Weighted Anderson clusters for the spin-½ Heisenberg double sawtooth chain

Each cell n ∈ ℤ has spins aₙ, bₙ and cₙ of length ½ (ħ = 1), and

H = Σₙ [aₙ·bₙ + aₙ·cₙ + bₙ·aₙ₊₁ + cₙ·aₙ₊₁ + 1.5 aₙ·aₙ₊₁].

Bound the ground-state energy per cell, e, by sharing each coupling among its copies in a finite cluster, equally and then optimally.

Gaps come from the printed, rounded bounds.

If the translates of K add up to H, then e is at least K's lowest level. All bounds are verified and rounded outwards. On the consecutive sites a₁, b₁, c₁, a₂ (written a₁…a₂), equal shares give

K = a₁·b₁ + a₁·c₁ + b₁·a₂ + c₁·a₂ + (3/2) a₁·a₂.

For total spin 0, with a₁ + b₁ of length 0 or 1, the matrix is [[−3/2, −√3/8], [−√3/8, −5/4]]. The sectors of K begin at −1.625 for total spin 0 (2 multiplets), −1.125 for 1 (3) and 1.375 for 2 (1). So e ≥ −1.625.

On a₁…b₂, equal shares give

K = (1/2) (a₁·b₁ + a₂·b₂) + a₁·c₁ + b₁·a₂ + c₁·a₂ + (3/2) a₁·a₂.

The sectors of K begin at −1.569 for total spin ½ (5 multiplets), −1.241 for 3/2 (4) and 1.375 for 5/2 (1). The lowest is a root of 512λ³ + 1216λ² + 536λ − 175. So e ≥ −1.569.

The lowest multiplet has ⟨a₁·b₁⟩ = −0.04 and ⟨a₂·b₂⟩ = −0.29. To first order, moving part of a positive coupling to a copy with a higher mean raises the level. Optimizing and rounding gives

K = 0.7 a₁·b₁ + 0.3 a₂·b₂ + a₁·c₁ + b₁·a₂ + c₁·a₂ + 1.5 a₁·a₂.

The sectors of K begin at −1.544 for total spin ½, −1.173 for 3/2 and 1.375 for 5/2. So e ≥ −1.544.

Matrix-product states of bond dimension χ give e ≤ −1.139 (χ = 2), −1.228 (χ = 4), −1.2431 (χ = 8) and −1.2434 (χ = 16 to 48). For 13 of the 28 clusters tried, picked by their results, the table has the lower bound with equal shares, that level's total spin, and the bound with optimized shares. A gap is the distance to −1.2434 as a fraction of |e| ≈ 1.2434.

cluster | spins | states | equal shares | total spin | gap | optimized | gap | time
a₁…a₂ | 4 | 16 | −1.625 | 0 | 31% | −1.625 | 31% | 0.01 s
a₁…b₂ | 5 | 32 | −1.569 | ½ | 26% | −1.544 | 24% | 0.01 s
a₁…c₂ | 6 | 64 | −1.432 | 2 | 15% | −1.360 | 9.4% | 0.02 s
a₁…a₃ | 7 | 128 | −1.430 | ½ | 15% | −1.25 | 0.53% | 0.02 s
a₁…b₃ | 8 | 256 | −1.410 | 1 | 13% | −1.25 | 0.53% | 0.1 s
a₁…c₃ | 9 | 512 | −1.346 | 3/2 | 8.3% | −1.25 | 0.53% | 0.2 s
a₁…a₄ | 10 | 1024 | −1.368 | 1 | 10% | −1.2485 | 0.41% | 0.3 s
a₁…b₄ | 11 | 2048 | −1.356 | 3/2 | 9.1% | −1.2485 | 0.41% | 0.5 s
b₁…c₄ | 11 | 2048 | −1.373 | 5/2 | 10% | −1.25001 | 0.53% | 0.7 s
c₁…a₅ | 11 | 2048 | −1.356 | 3/2 | 9.1% | −1.2485 | 0.41% | 0.6 s
a₁…c₄ | 12 | 4096 | −1.326 | 2 | 6.6% | −1.2484 | 0.40% | 2 s
a₁…a₅ | 13 | 8192 | −1.337 | 3/2 | 7.5% | −1.2465 | 0.25% | 4 s
a₁…b₅ | 14 | 16384 | −1.329 | 2 | 6.9% | −1.2465 | 0.25% | 14 s

So −1.2465 ≤ e ≤ −1.2434. The lower bound comes from the row a₁…a₅, by a separate certificate that is not printed. Optimized, a₁…a₃ already beats the −1.326 of twelve spins with equal shares. The cluster b₁…c₄, which cuts a₁·b₁, a₁·c₁, a₁·a₂ on the left and b₄·a₅, c₄·a₅, a₄·a₅ on the right, leaves an optimized gap of 0.00661, which is 1.3 times the 0.0051 of a₁…b₄, which cuts b₀·a₁, c₀·a₁, a₀·a₁ on the left and a₄·c₄, b₄·a₅, a₄·a₅ on the right. On a₁…a₄ optimizing gains 0.1195. With the rest kept equal, reweighting aₙ·bₙ, aₙ·cₙ, bₙ·aₙ₊₁ and cₙ·aₙ₊₁ alone recovers 90% of the unrounded gain; aₙ·aₙ₊₁ alone, 1% (separate gains need not add up).

On a₁…b₅, the rounded shares below, listed from left to right, prove e ≥ −1.2503. This cluster's −1.2465 in the table above uses the shares before rounding. At the optimum, some state of the lowest level gives all copies of a term one mean. The means are uncertified.

term | copies' means at equal shares | new shares | common mean at the optimum | trial state
aₙ·bₙ | −0.34, −0.21, −0.21, −0.22, −0.47 | 0.08, 0.34, 0.31, 0.27, 0 | −0.331 | −0.335
aₙ·cₙ | −0.62, −0.33, −0.32, −0.32 | 0.08, 0.34, 0.31, 0.27 | −0.331 | −0.335
bₙ·aₙ₊₁ | −0.45, −0.43, −0.43, −0.39 | 0.26, 0.32, 0.34, 0.08 | −0.331 | −0.335
cₙ·aₙ₊₁ | −0.22, −0.31, −0.32, −0.30 | 0.26, 0.32, 0.34, 0.08 | −0.331 | −0.335
aₙ·aₙ₊₁ | 0.11, 0.02, 0.04, 0.02 | 0.25, 0.5, 0.5, 0.25 | 0.053 | 0.064

Periodic rings have the uncertified energies per cell −1.2423 for 3 cells (above [−1.2465, −1.2434]), −1.2455 for 4 (inside) and −1.243362 for 5 (above).

With coupling J on aₙ·aₙ₊₁, the cluster a₁…b₂ has these rounded best shares. The upper bounds use χ ≤ 16.

J | equal-share bound | shares of aₙ·bₙ | e ≥ | e ≤
0.375 | −1.741 | 0.4, 0.6 | −1.733 | −1.388
0.75 | −1.662 | 0.45, 0.55 | −1.660 | −1.328
2.25 | −1.822 | 1, 0 | −1.6875 | −1.271
3 | −2.321 | 1, 0 | −2.25 | −1.495